What an optimal P, Q and G certificate looks like

Example 1: diazomethane, in cc-pVDZ

Diazomethane (CH₂N₂, SMILES C=[N+]=[N-], with its heavy atoms numbered from the left). Its nuclei are fixed at these points, in Å:
C 0 0 1.108
N2 0 0 −0.144
N3 0 0 −1.274
H4 0 −0.931 1.64
H5 0 0.931 1.64
We keep 16 electrons in 49 localized RHF/cc-pVDZ orbitals, and freeze 6 core electrons. Filled in Hartree–Fock: 1 = σ(C–N2), 2 = πx(C–N2), 3 = σ(C–H4), 4 = σ(C–H5), 5 = σ(N2–N3), 6 = πy(N2–N3), 7 = πx(N2–N3), 8 = sp(N3). Empty: 9 = σ*(C–N2), 10 = πx*(C–N2–N3), 11 = σ*(C–H4), 12 = σ*(C–H5), 13 = πy*(N2–N3), 14 = σ*(N2–N3). Outer (empty, and beyond the valence shells): 15–23 = s, px, py, pz, dxy, dyz, dz², dxz, dx²−y² on C; 24–32 = s, px, py, pz, dxy, dyz, dz², dxz, dx²−y² on N2; 33–41 = s, px, py, pz, dxy, dyz, dz², dxz, dx²−y² on N3; 42–45 = s, px, py, pz on H4; 46–49 = s, px, py, pz on H5.

H is the Hamiltonian in these orbitals, defined by its integrals rounded to doubles, and E₀ is its lowest singlet energy, in this finite basis and not the continuum. Energies are in millihartree, measured from the Hartree–Fock energy, rounded to −147.85719 hartree. Hartree–Fock means the solution that our iterations reach, which need not be the lowest. Bounds are proved, rounding errors included, and other numbers are only computed. The bounds are rounded outwards, and the windows between them come from the printed numbers. A solve can stop short of its optimum, usually by under 0.1 millihartree, so two solves of the same program can differ slightly.

A lower bound L comes from a semidefinite program that writes H − L as a sum of squares, plus terms that vanish at this electron number and spin. The P, Q and G conditions supply the squares O†O in which O is a sum of terms a_p a_q (P), of terms a†_p a†_q (Q), or of terms a†_p a_q and a constant (G).

An upper bound comes from a trial state, for which we try two or more choices of orbitals and starting point, suggested by a rough solve of a larger program that also has squares of cubic operators, and keep the most promising. Apart from the bound, we compute the state's second-order perturbation correction, from a random sample of its terms if there are too many to sum.

A selected-CI trial state of about 1 million determinants in localized orbitals gives E₀ ≤ −474.9, and second-order perturbation theory would lower its energy by 17.3. P, Q and G give E₀ ≥ −646.6, so the window between the bounds is 171.7 wide.

Each condition splits into blocks by the spin of O. Singlet P has the terms b(p,q) = (a_p↑ a_q↓ + a_q↑ a_p↓)/√2 and b(p,p) = a_p↑ a_p↓, and singlet Q has their adjoints. Singlet G has e(p,q) = (a†_p↑ a_q↑ + a†_p↓ a_q↓)/√2. For a triplet block we show one spin component, which carries the weight of all three. Every term of G has its Hartree–Fock mean subtracted. A block's weight is the sum of its squared coefficients, its rank counts its orthogonal squares that weigh over 1 millihartree, and its slack is the mean of its squares in the trial state. The slacks add up to the window, apart from rounding. A spin multiplet of squares counts once in the rank, and in full in the weight.
block | rank | weight | slack
singlet P | 853 | 81000 | 25.81
triplet P | 709 | 160000 | 19.62
singlet Q | 20 | 1800 | 7.73
triplet Q | 2 | 250 | 1.59
singlet G | 322 | 91000 | 87.70
triplet G | 184 | 44000 | 29.16

Let Z be a block's Gram matrix, so that its squares sum to Σ Z_AB A†B over its terms A and B. A term's weight is Z_AA. Completing the square on A splits off Z_AA O†O, with O = Σ_B (Z_AB/Z_AA) B. The bound is tight only if O nearly annihilates the ground state. If Hartree–Fock dominates that state, O is built mostly of terms that annihilate Hartree–Fock, and uses the other terms X to cancel what correlation leaves. If X is nearly orthogonal to the rest of those, its best coefficient is about −Σ_B c_B ⟨X†B⟩/⟨X†X⟩, where the c_B are the coefficients of the terms that annihilate Hartree–Fock. Below, means are in the trial state, in thousandths.

Singlet P. Here are some of its heaviest terms.
term | orbitals | weight
b(48,48) | outer py(H5) | 540
b(49,49) | outer pz(H5) | 530
b(47,47) | outer px(H5) | 480
b(49,48) | outer pz(H5) and outer py(H5) | 420
b(39,39) | outer dz²(N3) | 420
b(30,30) | outer dz²(N2) | 400
b(45,43) | outer pz(H4) and outer px(H4) | 390
b(40,40) | outer dxz(N3) | 360

Complete the square on b(48,48). The largest term of O that doesn't annihilate Hartree–Fock is X = b(4,4), for σ(C–H5), with ⟨X†X⟩ = 976. The largest that do are these.
term B | orbitals | coefficient | ⟨B†B⟩ | ⟨X†B⟩
b(48,48) | outer py(H5) | 1.00 | 0.20 | −14
b(48,12) | outer py(H5) and σ*(C–H5) | −0.26 | 0.027 | 3
b(46,12) | outer s(H5) and σ*(C–H5) | 0.25 | 0.13 | −10
b(12,12) | σ*(C–H5) | 0.24 | 5.6 | −72
b(49,49) | outer pz(H5) | 0.23 | 0.31 | −17
b(46,46) | outer s(H5) | 0.18 | 0.31 | −17
b(47,47) | outer px(H5) | 0.17 | 0.41 | −19
These suggest −(−1.00·14 − 0.26·3 − 0.25·10 − 0.24·72 − 0.23·17 − 0.18·17 − 0.17·19)/976 = 0.046 for the coefficient of X, and the certificate has 0.062.
With only the terms that annihilate Hartree–Fock, ⟨O†O⟩ would be 2.5. With all its terms it is 0.20.

Complete the square on b(39,39). The largest term of O that doesn't annihilate Hartree–Fock is X = b(8,8), for sp(N3), with ⟨X†X⟩ = 976. The largest that do are these.
term B | orbitals | coefficient | ⟨B†B⟩ | ⟨X†B⟩
b(39,39) | outer dz²(N3) | 1.00 | 0.33 | −15
b(40,40) | outer dxz(N3) | 0.62 | 0.43 | −14
b(38,38) | outer dyz(N3) | 0.60 | 0.31 | −14
b(14,14) | σ*(N2–N3) | 0.22 | 2.8 | −17
b(30,14) | outer dz²(N2) and σ*(N2–N3) | 0.13 | 0.19 | −2
b(36,14) | outer pz(N3) and σ*(N2–N3) | 0.13 | 0.098 | −1
b(38,13) | outer dyz(N3) and πy*(N2–N3) | 0.13 | 1.1 | −28
These suggest −(−1.00·15 − 0.62·14 − 0.60·14 − 0.22·17 − 0.13·2 − 0.13·1 − 0.13·28)/976 = 0.041 for the coefficient of X, and the certificate has 0.089.
With only the terms that annihilate Hartree–Fock, ⟨O†O⟩ would be 4.8. With all its terms it is 2.1.

Triplet P. Here are some of its heaviest terms.
term | orbitals | weight
a44↑ a3↑ | outer py(H4) and σ(C–H4) | 2400
a45↑ a3↑ | outer pz(H4) and σ(C–H4) | 2000
a47↑ a4↑ | outer px(H5) and σ(C–H5) | 1800
a39↑ a8↑ | outer dz²(N3) and sp(N3) | 1400
a30↑ a1↑ | outer dz²(N2) and σ(C–N2) | 1100
a38↑ a8↑ | outer dyz(N3) and sp(N3) | 1100
a40↑ a8↑ | outer dxz(N3) and sp(N3) | 1000
a41↑ a37↑ | outer dx²−y²(N3) and outer dxy(N3) | 1000

Complete the square on a44↑ a3↑. Its largest terms are these.
term B | orbitals | coefficient | ⟨B†B⟩
a44↑ a3↑ | outer py(H4) and σ(C–H4) | 1.00 | 0.043
a45↑ a3↑ | outer pz(H4) and σ(C–H4) | −0.15 | 0.060
a11↑ a3↑ | σ*(C–H4) and σ(C–H4) | −0.11 | 1.8
a44↑ a42↑ | outer py(H4) and outer s(H4) | −0.11 | under 0.001
a44↑ a11↑ | outer py(H4) and σ*(C–H4) | −0.10 | 0.013
a23↑ a3↑ | outer dx²−y²(C) and σ(C–H4) | 0.10 | 1.3
a42↑ a3↑ | outer s(H4) and σ(C–H4) | −0.09 | 0.050
a44↑ a1↑ | outer py(H4) and σ(C–N2) | −0.08 | 0.49
With only the terms that annihilate Hartree–Fock, ⟨O†O⟩ would be 0.02. With all its terms it is 0.02.

Complete the square on a39↑ a8↑. Its largest terms are these.
term B | orbitals | coefficient | ⟨B†B⟩
a39↑ a8↑ | outer dz²(N3) and sp(N3) | 1.00 | 0.66
a36↑ a8↑ | outer pz(N3) and sp(N3) | 0.42 | 0.57
a39↑ a5↑ | outer dz²(N3) and σ(N2–N3) | −0.27 | 0.98
a40↑ a7↑ | outer dxz(N3) and πx(N2–N3) | 0.23 | 0.95
a38↑ a6↑ | outer dyz(N3) and πy(N2–N3) | 0.20 | 1.1
With only the terms that annihilate Hartree–Fock, ⟨O†O⟩ would be 0.20. With all its terms it is 0.19.

Singlet Q. Here are some of its heaviest terms.
term | orbitals | weight
b(5,5)† | σ(N2–N3) | 260
b(1,1)† | σ(C–N2) | 200
b(8,8)† | sp(N3) | 190
b(4,4)† | σ(C–H5) | 170
b(6,5)† | πy(N2–N3) and σ(N2–N3) | 130
b(7,5)† | πx(N2–N3) and σ(N2–N3) | 95
b(6,6)† | πy(N2–N3) | 93
b(2,1)† | πx(C–N2) and σ(C–N2) | 83

Complete the square on b(5,5)†. The largest term of O that doesn't annihilate Hartree–Fock is X = b(14,14)†, for σ*(N2–N3), with ⟨X†X⟩ = 980. The largest that do are these.
term B | orbitals | coefficient | ⟨B†B⟩ | ⟨X†B⟩
b(5,5)† | σ(N2–N3) | 1.00 | 3.1 | −40
b(6,6)† | πy(N2–N3) | 0.17 | 17.9 | −14
b(7,7)† | πx(N2–N3) | 0.15 | 13.5 | −14
b(5,1)† | σ(N2–N3) and σ(C–N2) | −0.11 | 0.63 | 9
b(8,5)† | sp(N3) and σ(N2–N3) | −0.08 | 1.0 | 11
b(7,2)† | πx(N2–N3) and πx(C–N2) | 0.07 | 6.8 | −4
b(1,1)† | σ(C–N2) | 0.06 | 4.5 | −7
These suggest −(−1.00·40 − 0.17·14 − 0.15·14 − 0.11·9 − 0.08·11 − 0.07·4 − 0.06·7)/980 = 0.048 for the coefficient of X, and the certificate has 0.067.
With only the terms that annihilate Hartree–Fock, ⟨O†O⟩ would be 6.7. With all its terms it is 3.5.

Triplet Q. Here are some of its heaviest terms.
term | orbitals | weight
a†13↑ a†6↑ | πy*(N2–N3) and πy(N2–N3) | 120
a†14↑ a†5↑ | σ*(N2–N3) and σ(N2–N3) | 38
a†10↑ a†7↑ | πx*(C–N2–N3) and πx(N2–N3) | 26
a†10↑ a†2↑ | πx*(C–N2–N3) and πx(C–N2) | 17
a†9↑ a†1↑ | σ*(C–N2) and σ(C–N2) | 16

Complete the square on a†13↑ a†6↑. The largest term of O that doesn't annihilate Hartree–Fock is X = a†26↑ a†13↑, for outer py(N2) and πy*(N2–N3), with ⟨X†X⟩ = 959. The largest that do are these.
term B | orbitals | coefficient | ⟨B†B⟩ | ⟨X†B⟩
a†13↑ a†6↑ | πy*(N2–N3) and πy(N2–N3) | 1.00 | 10.4 | −11
a†14↑ a†5↑ | σ*(N2–N3) and σ(N2–N3) | 0.57 | 5.2 | 0
a†10↑ a†7↑ | πx*(C–N2–N3) and πx(N2–N3) | −0.47 | 11.4 | 0
a†10↑ a†2↑ | πx*(C–N2–N3) and πx(C–N2) | −0.37 | 12.4 | 0
a†9↑ a†1↑ | σ*(C–N2) and σ(C–N2) | −0.37 | 7.5 | 0
a†9↑ a†5↑ | σ*(C–N2) and σ(N2–N3) | −0.17 | 11.3 | 0
a†14↑ a†1↑ | σ*(N2–N3) and σ(C–N2) | 0.14 | 13.1 | 0
These suggest −(−1.00·11)/959 = 0.011 for the coefficient of X, and the certificate has 0.011.
With only the terms that annihilate Hartree–Fock, ⟨O†O⟩ would be 13.4. With all its terms it is 13.2.

Singlet G. Here are some of its heaviest terms.
term | orbitals | weight
e(4,48) | outer py(H5) → σ(C–H5) | 1200
e(3,45) | outer pz(H4) → σ(C–H4) | 1100
e(4,47) | outer px(H5) → σ(C–H5) | 990
e(5,14) | σ*(N2–N3) → σ(N2–N3) | 850
e(1,30) | outer dz²(N2) → σ(C–N2) | 830
e(5,30) | outer dz²(N2) → σ(N2–N3) | 770
e(8,39) | outer dz²(N3) → sp(N3) | 730
e(1,9) | σ*(C–N2) → σ(C–N2) | 730

Complete the square on e(4,48). The largest term of O that doesn't annihilate Hartree–Fock is X = e(12,4), for σ(C–H5) → σ*(C–H5), with ⟨X†X⟩ = 982. The largest that do are these.
term B | orbitals | coefficient | ⟨B†B⟩ | ⟨X†B⟩
e(4,48) | outer py(H5) → σ(C–H5) | 1.00 | 0.53 | 2
e(4,46) | outer s(H5) → σ(C–H5) | 0.15 | 1.1 | −7
e(46,48) | outer py(H5) → outer s(H5) | −0.14 | 0.55 | 0
e(4,12) | σ*(C–H5) → σ(C–H5) | 0.14 | 9.1 | −72
e(4,49) | outer pz(H5) → σ(C–H5) | 0.13 | 0.64 | 1
e(2,47) | outer px(H5) → πx(C–N2) | −0.12 | 0.37 | 13
e(3,20) | outer dyz(C) → σ(C–H4) | −0.11 | 0.83 | 6
These suggest −(1.00·2 − 0.15·7 − 0.14·72 + 0.13·1 − 0.12·13 − 0.11·6)/982 = 0.011 for the coefficient of X, and the certificate has 0.020.
With only the terms that annihilate Hartree–Fock, ⟨O†O⟩ would be 1.3. With all its terms it is 0.21.

Complete the square on e(1,9). The largest term of O that doesn't annihilate Hartree–Fock is X = e(10,2), for πx(C–N2) → πx*(C–N2–N3), with ⟨X†X⟩ = 943. The largest that do are these.
term B | orbitals | coefficient | ⟨B†B⟩ | ⟨X†B⟩
e(1,9) | σ*(C–N2) → σ(C–N2) | 1.00 | 10.5 | −64
e(1,21) | outer dz²(C) → σ(C–N2) | 0.53 | 0.61 | −1
e(2,10) | πx*(C–N2–N3) → πx(C–N2) | 0.32 | 25.0 | −100
e(1,30) | outer dz²(N2) → σ(C–N2) | −0.31 | 0.86 | −1
e(9,30) | outer dz²(N2) → σ*(C–N2) | −0.24 | 1.3 | 0
e(9,24) | outer s(N2) → σ*(C–N2) | −0.24 | 1.1 | 0
These suggest −(−1.00·64 − 0.53·1 − 0.32·100 + 0.31·1)/943 = 0.102 for the coefficient of X, and the certificate has 0.166.
With only the terms that annihilate Hartree–Fock, ⟨O†O⟩ would be 48.3. With all its terms it is 5.3.

Triplet G. Here are some of its heaviest terms.
term | orbitals | weight
a†3↓ a44↑ | outer py(H4) → σ(C–H4) | 1100
a†3↓ a45↑ | outer pz(H4) → σ(C–H4) | 1000
a†3↓ a43↑ | outer px(H4) → σ(C–H4) | 790
a†8↓ a39↑ | outer dz²(N3) → sp(N3) | 640
a†1↓ a30↑ | outer dz²(N2) → σ(C–N2) | 590
a†8↓ a38↑ | outer dyz(N3) → sp(N3) | 520
a†8↓ a40↑ | outer dxz(N3) → sp(N3) | 480
a†5↓ a30↑ | outer dz²(N2) → σ(N2–N3) | 470

Complete the square on a†3↓ a44↑. The largest term of O that doesn't annihilate Hartree–Fock is X = a†44↓ a3↑, for σ(C–H4) → outer py(H4), with ⟨X†X⟩ = 983. The largest that do are these.
term B | orbitals | coefficient | ⟨B†B⟩ | ⟨X†B⟩
a†3↓ a44↑ | outer py(H4) → σ(C–H4) | 1.00 | 0.39 | 14
a†3↓ a45↑ | outer pz(H4) → σ(C–H4) | −0.14 | 0.53 | 2
a†4↓ a20↑ | outer dyz(C) → σ(C–H5) | −0.11 | 0.32 | 0
a†2↓ a43↑ | outer px(H4) → πx(C–N2) | 0.09 | 0.065 | 1
a†4↓ a45↑ | outer pz(H4) → σ(C–H5) | 0.09 | 0.019 | 0
a†1↓ a44↑ | outer py(H4) → σ(C–N2) | −0.07 | 0.0088 | −1
a†3↓ a23↑ | outer dx²−y²(C) → σ(C–H4) | 0.07 | 0.34 | −1
These suggest −(1.00·14 − 0.14·2 + 0.09·1 + 0.07·1 − 0.07·1)/983 = −0.014 for the coefficient of X, and the certificate has −0.016.
With only the terms that annihilate Hartree–Fock, ⟨O†O⟩ would be 0.38. With all its terms it is 0.06.

Complete the square on a†8↓ a39↑. The largest term of O that doesn't annihilate Hartree–Fock is X = a†14↓ a8↑, for sp(N3) → σ*(N2–N3), with ⟨X†X⟩ = 973. The largest that do are these.
term B | orbitals | coefficient | ⟨B†B⟩ | ⟨X†B⟩
a†8↓ a39↑ | outer dz²(N3) → sp(N3) | 1.00 | 0.60 | 13
a†7↓ a40↑ | outer dxz(N3) → πx(N2–N3) | −0.42 | 0.43 | −1
a†6↓ a38↑ | outer dyz(N3) → πy(N2–N3) | −0.37 | 0.25 | −1
a†8↓ a36↑ | outer pz(N3) → sp(N3) | 0.32 | 1.1 | 1
a†5↓ a39↑ | outer dz²(N3) → σ(N2–N3) | −0.26 | 0.18 | 1
a†7↓ a31↑ | outer dxz(N2) → πx(N2–N3) | −0.16 | 0.27 | −1
a†5↓ a30↑ | outer dz²(N2) → σ(N2–N3) | 0.15 | 0.19 | 0
These suggest −(1.00·13 + 0.42·1 + 0.37·1 + 0.32·1 − 0.26·1 + 0.16·1)/973 = −0.014 for the coefficient of X, and the certificate has −0.027.
With only the terms that annihilate Hartree–Fock, ⟨O†O⟩ would be 1.2. With all its terms it is 0.44.

Example 2: diazirine with its N2–N3 bond stretched to 1.80 Å, in 6-31G*

The definitions and methods carry over from above, with every symbol now referring to this example.

Diazirine (CH₂N₂, SMILES C1N=N1, with its heavy atoms numbered from the left), with its N2–N3 bond stretched from 1.22 to 1.80 Å. Its nuclei are fixed at these points, in Å:
C 0 0 0.629
N2 0 0.899 −0.453
N3 0 −0.899 −0.453
H4 0.893 0 1.281
H5 −0.893 0 1.281
We keep 16 electrons in 43 localized RHF/6-31G* orbitals, and freeze 6 core electrons. Filled in Hartree–Fock: 1 = σ(C–N2), 2 = σ(C–N3), 3 = σ(C–H4), 4 = σ(C–H5), 5 = sp(N2), 6 = σ(N2–N3), 7 = πx(N2–N3), 8 = sp(N3). Empty: 9 = σ*(C–N2), 10 = σ*(C–N3), 11 = σ*(C–H4), 12 = σ*(C–H5), 13 = σ*(N2–N3), 14 = πx*(N2–N3). Outer (empty, and beyond the valence shells): 15–23 = s, px, py, pz, dxy, dyz, dz², dxz, dx²−y² on C; 24–32 = s, px, py, pz, dxy, dyz, dz², dxz, dx²−y² on N2; 33–41 = s, px, py, pz, dxy, dyz, dz², dxz, dx²−y² on N3; 42 = s on H4; 43 = s on H5.

Energies are in millihartree, measured from the Hartree–Fock energy, rounded to −147.61772 hartree.

A selected-CI trial state of about 1 million determinants in natural orbitals gives E₀ ≤ −566.7, and second-order perturbation theory would lower its energy by 24.2. P, Q and G give E₀ ≥ −768.7, so the window between the bounds is 202.0 wide.

block | rank | weight | slack
singlet P | 633 | 58000 | 33.08
triplet P | 506 | 120000 | 22.14
singlet Q | 23 | 1300 | 8.79
triplet Q | 0 | under 1 | 0.00
singlet G | 285 | 73000 | 104.88
triplet G | 164 | 35000 | 33.00

Singlet P. Here are some of its heaviest terms.
term | orbitals | weight
b(38,38) | outer dyz(N3) | 360
b(30,30) | outer dz²(N2) | 350
b(21,21) | outer dz²(C) | 340
b(22,22) | outer dxz(C) | 340
b(19,19) | outer dxy(C) | 330
b(42,42) | outer s(H4) | 320
b(20,20) | outer dyz(C) | 320
b(41,41) | outer dx²−y²(N3) | 310

Complete the square on b(38,38). The largest term of O that doesn't annihilate Hartree–Fock is X = b(8,8), for sp(N3), with ⟨X†X⟩ = 973. The largest that do are these.
term B | orbitals | coefficient | ⟨B†B⟩ | ⟨X†B⟩
b(38,38) | outer dyz(N3) | 1.00 | 0.31 | −12
b(39,39) | outer dz²(N3) | 0.72 | 0.40 | −12
b(41,39) | outer dx²−y²(N3) and outer dz²(N3) | 0.46 | 0.048 | −1
b(40,40) | outer dxz(N3) | 0.31 | 0.31 | −11
b(41,41) | outer dx²−y²(N3) | 0.31 | 0.23 | −11
These suggest −(−1.00·12 − 0.72·12 − 0.46·1 − 0.31·11 − 0.31·11)/973 = 0.029 for the coefficient of X, and the certificate has 0.105.
With only the terms that annihilate Hartree–Fock, ⟨O†O⟩ would be 6.2. With all its terms it is 4.7.

Complete the square on b(22,22). The largest term of O that doesn't annihilate Hartree–Fock is X = b(4,4), for σ(C–H5), with ⟨X†X⟩ = 974. The largest that do are these.
term B | orbitals | coefficient | ⟨B†B⟩ | ⟨X†B⟩
b(22,22) | outer dxz(C) | 1.00 | 0.22 | −9
b(21,21) | outer dz²(C) | 0.53 | 0.25 | −7
b(23,21) | outer dx²−y²(C) and outer dz²(C) | −0.31 | 0.092 | 4
b(23,23) | outer dx²−y²(C) | 0.28 | 0.21 | −7
b(19,19) | outer dxy(C) | 0.27 | 0.28 | −8
b(20,20) | outer dyz(C) | 0.25 | 0.16 | −4
b(12,12) | σ*(C–H5) | 0.18 | 5.9 | −71
These suggest −(−1.00·9 − 0.53·7 − 0.31·4 − 0.28·7 − 0.27·8 − 0.25·4 − 0.18·71)/974 = 0.033 for the coefficient of X, and the certificate has 0.068.
With only the terms that annihilate Hartree–Fock, ⟨O†O⟩ would be 4.1. With all its terms it is 2.7.

Triplet P. Here are some of its heaviest terms.
term | orbitals | weight
a43↑ a4↑ | outer s(H5) and σ(C–H5) | 1100
a32↑ a28↑ | outer dx²−y²(N2) and outer dxy(N2) | 980
a30↑ a1↑ | outer dz²(N2) and σ(C–N2) | 860
a39↑ a8↑ | outer dz²(N3) and sp(N3) | 860
a22↑ a4↑ | outer dxz(C) and σ(C–H5) | 850
a29↑ a1↑ | outer dyz(N2) and σ(C–N2) | 840
a39↑ a38↑ | outer dz²(N3) and outer dyz(N3) | 830
a24↑ a5↑ | outer s(N2) and sp(N2) | 800

Complete the square on a43↑ a4↑. Its largest terms are these.
term B | orbitals | coefficient | ⟨B†B⟩
a43↑ a4↑ | outer s(H5) and σ(C–H5) | 1.00 | 0.16
a12↑ a4↑ | σ*(C–H5) and σ(C–H5) | 0.41 | 3.0
a43↑ a7↑ | outer s(H5) and πx(N2–N3) | 0.19 | 0.73
a43↑ a12↑ | outer s(H5) and σ*(C–H5) | −0.10 | 0.016
a22↑ a4↑ | outer dxz(C) and σ(C–H5) | −0.10 | 0.97
a43↑ a3↑ | outer s(H5) and σ(C–H4) | −0.09 | 0.96
a43↑ a2↑ | outer s(H5) and σ(C–N3) | −0.08 | 0.98
a43↑ a1↑ | outer s(H5) and σ(C–N2) | −0.08 | 0.98
With only the terms that annihilate Hartree–Fock, ⟨O†O⟩ would be 0.15. With all its terms it is 0.16.

Complete the square on a30↑ a1↑. Its largest terms are these.
term B | orbitals | coefficient | ⟨B†B⟩
a30↑ a1↑ | outer dz²(N2) and σ(C–N2) | 1.00 | 1.0
a30↑ a5↑ | outer dz²(N2) and sp(N2) | −0.35 | 1.2
a9↑ a1↑ | σ*(C–N2) and σ(C–N2) | −0.24 | 6.1
a31↑ a7↑ | outer dxz(N2) and πx(N2–N3) | −0.23 | 0.95
a30↑ a6↑ | outer dz²(N2) and σ(N2–N3) | −0.21 | 1.4
a29↑ a6↑ | outer dyz(N2) and σ(N2–N3) | 0.20 | 1.1
a31↑ a14↑ | outer dxz(N2) and πx*(N2–N3) | −0.20 | 0.34
With only the terms that annihilate Hartree–Fock, ⟨O†O⟩ would be 0.50. With all its terms it is 0.49.

Singlet Q. Here are some of its heaviest terms.
term | orbitals | weight
b(4,4)† | σ(C–H5) | 170
b(5,5)† | sp(N2) | 130
b(1,1)† | σ(C–N2) | 100
b(6,6)† | σ(N2–N3) | 41
b(6,2)† | σ(N2–N3) and σ(C–N3) | 34
b(14,7)† | πx*(N2–N3) and πx(N2–N3) | 22
b(14,8)† | πx*(N2–N3) and sp(N3) | 21
b(7,6)† | πx(N2–N3) and σ(N2–N3) | 20

Complete the square on b(4,4)†. The largest term of O that doesn't annihilate Hartree–Fock is X = b(12,12)†, for σ*(C–H5), with ⟨X†X⟩ = 985. The largest that do are these.
term B | orbitals | coefficient | ⟨B†B⟩ | ⟨X†B⟩
b(4,4)† | σ(C–H5) | 1.00 | 8.4 | −71
b(3,3)† | σ(C–H4) | 0.13 | 8.4 | −9
b(7,4)† | πx(N2–N3) and σ(C–H5) | 0.12 | 9.8 | −9
b(12,4)† | σ*(C–H5) and σ(C–H5) | −0.07 | 12.6 | −3
b(6,4)† | σ(N2–N3) and σ(C–H5) | 0.07 | 1.5 | −2
b(1,1)† | σ(C–N2) | 0.05 | 7.9 | −5
b(2,2)† | σ(C–N3) | 0.05 | 7.9 | −5
These suggest −(−1.00·71 − 0.13·9 − 0.12·9 + 0.07·3 − 0.07·2 − 0.05·5 − 0.05·5)/985 = 0.075 for the coefficient of X, and the certificate has 0.102.
With only the terms that annihilate Hartree–Fock, ⟨O†O⟩ would be 10.9. With all its terms it is 5.6.

Singlet G. Here are some of its heaviest terms.
term | orbitals | weight
e(1,30) | outer dz²(N2) → σ(C–N2) | 620
e(8,33) | outer s(N3) → sp(N3) | 600
e(1,29) | outer dyz(N2) → σ(C–N2) | 590
e(1,9) | σ*(C–N2) → σ(C–N2) | 570
e(4,43) | outer s(H5) → σ(C–H5) | 550
e(8,38) | outer dyz(N3) → sp(N3) | 530
e(4,12) | σ*(C–H5) → σ(C–H5) | 520
e(1,20) | outer dyz(C) → σ(C–N2) | 510

Complete the square on e(1,30). The largest term of O that doesn't annihilate Hartree–Fock is X = e(30,1), for σ(C–N2) → outer dz²(N2), with ⟨X†X⟩ = 974. The largest that do are these.
term B | orbitals | coefficient | ⟨B†B⟩ | ⟨X†B⟩
e(1,30) | outer dz²(N2) → σ(C–N2) | 1.00 | 1.3 | −12
e(7,31) | outer dxz(N2) → πx(N2–N3) | 0.45 | 1.2 | −10
e(6,29) | outer dyz(N2) → σ(N2–N3) | −0.44 | 1.1 | 10
e(14,31) | outer dxz(N2) → πx*(N2–N3) | 0.39 | 1.9 | −4
e(1,1) | σ(C–N2) | 0.33 | 32.8 | 4
e(13,29) | outer dyz(N2) → σ*(N2–N3) | −0.29 | 1.8 | 1
e(5,29) | outer dyz(N2) → sp(N2) | 0.28 | 0.58 | −5
e(1,9) | σ*(C–N2) → σ(C–N2) | −0.24 | 16.5 | 5
These suggest −(−1.00·12 − 0.45·10 − 0.44·10 − 0.39·4 + 0.33·4 − 0.29·1 − 0.28·5 − 0.24·5)/974 = 0.025 for the coefficient of X, and the certificate has 0.061.
With only the terms that annihilate Hartree–Fock, ⟨O†O⟩ would be 9.8. With all its terms it is 4.5.

Complete the square on e(1,20). The largest term of O that doesn't annihilate Hartree–Fock is X = e(9,1), for σ(C–N2) → σ*(C–N2), with ⟨X†X⟩ = 974. The largest that do are these.
term B | orbitals | coefficient | ⟨B†B⟩ | ⟨X†B⟩
e(1,20) | outer dyz(C) → σ(C–N2) | 1.00 | 0.61 | 5
e(1,9) | σ*(C–N2) → σ(C–N2) | −0.43 | 16.5 | −63
e(1,23) | outer dx²−y²(C) → σ(C–N2) | 0.35 | 0.57 | 5
e(2,21) | outer dz²(C) → σ(C–N3) | −0.28 | 0.55 | 3
e(4,21) | outer dz²(C) → σ(C–H5) | 0.26 | 0.57 | −1
e(3,21) | outer dz²(C) → σ(C–H4) | 0.26 | 0.57 | −1
These suggest −(1.00·5 + 0.43·63 + 0.35·5 − 0.28·3 − 0.26·1 − 0.26·1)/974 = −0.033 for the coefficient of X, and the certificate has −0.057.
With only the terms that annihilate Hartree–Fock, ⟨O†O⟩ would be 9.9. With all its terms it is 3.2.

Triplet G. Here are some of its heaviest terms.
term | orbitals | weight
a†4↓ a43↑ | outer s(H5) → σ(C–H5) | 580
a†5↓ a32↑ | outer dx²−y²(N2) → sp(N2) | 490
a†8↓ a37↑ | outer dxy(N3) → sp(N3) | 470
a†8↓ a38↑ | outer dyz(N3) → sp(N3) | 440
a†8↓ a40↑ | outer dxz(N3) → sp(N3) | 410
a†5↓ a30↑ | outer dz²(N2) → sp(N2) | 390
a†2↓ a39↑ | outer dz²(N3) → σ(C–N3) | 360
a†1↓ a29↑ | outer dyz(N2) → σ(C–N2) | 360

Complete the square on a†4↓ a43↑. The largest term of O that doesn't annihilate Hartree–Fock is X = a†12↓ a4↑, for σ(C–H5) → σ*(C–H5), with ⟨X†X⟩ = 978. The largest that do are these.
term B | orbitals | coefficient | ⟨B†B⟩ | ⟨X†B⟩
a†4↓ a43↑ | outer s(H5) → σ(C–H5) | 1.00 | 0.67 | 5
a†4↓ a12↑ | σ*(C–H5) → σ(C–H5) | 0.42 | 6.2 | 71
a†4↓ a15↑ | outer s(C) → σ(C–H5) | 0.19 | 0.15 | −2
a†43↓ a43↑ | outer s(H5) | −0.19 | 0.53 | 0
a†4↓ a16↑ | outer px(C) → σ(C–H5) | −0.18 | 0.27 | 6
a†12↓ a22↑ | outer dxz(C) → σ*(C–H5) | 0.13 | 1.4 | 3
a†12↓ a43↑ | outer s(H5) → σ*(C–H5) | −0.10 | 0.99 | 2
a†7↓ a43↑ | outer s(H5) → πx(N2–N3) | 0.10 | 0.24 | 2
These suggest −(1.00·5 + 0.42·71 − 0.19·2 − 0.18·6 + 0.13·3 − 0.10·2 + 0.10·2)/978 = −0.035 for the coefficient of X, and the certificate has −0.045.
With only the terms that annihilate Hartree–Fock, ⟨O†O⟩ would be 2.2. With all its terms it is 0.63.

Complete the square on a†8↓ a37↑. The largest term of O that doesn't annihilate Hartree–Fock is X = a†14↓ a8↑, for sp(N3) → πx*(N2–N3), with ⟨X†X⟩ = 740. The largest that do are these.
term B | orbitals | coefficient | ⟨B†B⟩ | ⟨X†B⟩
a†8↓ a37↑ | outer dxy(N3) → sp(N3) | 1.00 | 0.69 | 8
a†2↓ a40↑ | outer dxz(N3) → σ(C–N3) | −0.29 | 0.36 | −3
a†7↓ a41↑ | outer dx²−y²(N3) → πx(N2–N3) | −0.26 | 0.47 | −7
a†14↓ a41↑ | outer dx²−y²(N3) → πx*(N2–N3) | 0.19 | 1.1 | 0
a†2↓ a37↑ | outer dxy(N3) → σ(C–N3) | 0.18 | 0.24 | 2
a†8↓ a34↑ | outer px(N3) → sp(N3) | 0.14 | 0.58 | 6
a†7↓ a39↑ | outer dz²(N3) → πx(N2–N3) | 0.12 | 0.51 | 5
These suggest −(1.00·8 + 0.29·3 + 0.26·7 + 0.18·2 + 0.14·6 + 0.12·5)/740 = −0.017 for the coefficient of X, and the certificate has −0.035.
With only the terms that annihilate Hartree–Fock, ⟨O†O⟩ would be 1.2. With all its terms it is 1.0.